Two bosons and an impurity in a one-dimensional trap

Two identical bosons A of mass 1 and an atom B of mass 6 move on a continuous line, each in a harmonic trap with ħ = ω = 1. Pairs repel by gδ(x − x′), with g(AA) = 0.5 and g(AB) = 3. E is the lowest level of even parity of the internal motion, without the centre of mass's ½.

Bounds are rounded outwards (lower ones down, upper ones up). Gaps come from the printed numbers.

In mass-scaled coordinates this is a plane oscillator, where a pair of reduced mass μ makes a δ line of strength γ = g√μ: 0.5√(1/2) = 0.35355 for AA and 3√(6/7) = 2.7775 for AB. Each ordering fills a wedge of angle φ, with cos²φ = (1/2) × (6/7)/1² = 3/7 (49.107°) for AAB and cos²φ = (6/7) × (6/7)/6² = 1/49 (81.787°) for ABA. Free levels are 1, 3, 3, 5, 5, 5, 7, 7, …, and hard cores on all three pairs give 1 + 180°/81.787° in ABA, so 1 ≤ E ≤ 3.201.

In the free state with (0, 0) quanta along and across AA, √π V = 0.35355 + 2 × 2.7775 ≈ 5.909, so first order estimates 1 + 5.909/√π = 4.334, beyond even the hard-core value.

Weinstein weakens each line by letting it act on only n Hermite modes. With G their free resolvent, each negative eigenvalue of 1/γ + G(ε) is a level lifted above ε. Take ε = 2.19 and the mode exp(−x²/2), which leaves 1.69 for the motion across. On one line G = Γ(−0.595)/2Γ(−0.095) = 0.16423. Between lines √π G = Σⱼ C(2j, j) 4⁻ʲ cos²ʲφ/(2j + 1 − ε):
AA and AB: −1/1.19 + (3/14)/0.81 + (27/392)/2.81 + (135/5488)/4.81 + 0.00922/6.81 + …, so the whole series gives G = −0.30703
AB and the other AB: −1/1.19 + (1/98)/0.81 + (3/19208)/2.81 + 2.66×10⁻⁶/4.81 + 4.74×10⁻⁸/6.81 + …, so G = −0.46697.
On AA and the normalized sum of the AB modes (whose coupling to AA gains √2), 1/γ + G = [[2.82843 + 0.16423, −0.43421], [−0.43421, 0.36004 + 0.16423 − 0.46697]], with eigenvalues −0.0056 and 3.06. Of one free level under 2.19, none can stay, so E ≥ 2.19. At 2.24, [[3.037, −0.393], [−0.393, 0.121]] lifts zero of one, too few.

Rayleigh–Ritz with polynomials in each wedge's polar coordinates gives upper bounds. Gaps are relative to the shift from 1, about 1.48.
n | trial functions | lower | upper | gap | time
1 | 6 | 2.19 | 2.54 | 24% | 60 ms
2 | 15 | 2.444 | 2.477 | 2.2% | 70 ms
4 | 45 | 2.4702 | 2.4761 | 0.40% | 80 ms
8 | 91 | 2.4745 | 2.4761 | 0.11% | 0.11 s
16 | 191 | 2.47560 | 2.47604 | 0.030% | 0.21 s
32 | 305 | 2.47589 | 2.47604 | 0.010% | 0.42 s
So 2.47589 ≤ E ≤ 2.47604. Eight modes give 2.320 without AA (whose trial ⟨V⟩ is 0.120) and 1.174 without AB (whose trial ⟨V⟩ is 0.495).

The same methods enclose the other low levels of this symmetry.
level | free | bounds (lower at n = 8) | all cores hard
second | 3 | [3.143266, 3.143268] | 1 + 180°/49.107° ≈ 4.665 in AAB
third | 3 | [4.3299, 4.3341] | 3 + 180°/81.787° ≈ 5.201 in ABA
fourth | 5 | [5.130311, 5.130313] | 3 + 180°/49.107° ≈ 6.665 in AAB
fifth | 5 | [6.076874, 6.076951] | 5 + 180°/81.787° ≈ 7.201 in ABA
sixth | 5 | [6.2227, 6.2307] | 1 + 540°/81.787° ≈ 7.603 in ABA

Scaling all couplings:
g(AA), g(AB) | lower at n = 16 | upper
0.05, 0.3 | 1.299774 | 1.299786
0.25, 1.5 | 2.03825 | 2.03852
1, 6 | 2.85797 | 2.85836
5, 30 | 3.153956 | 3.154050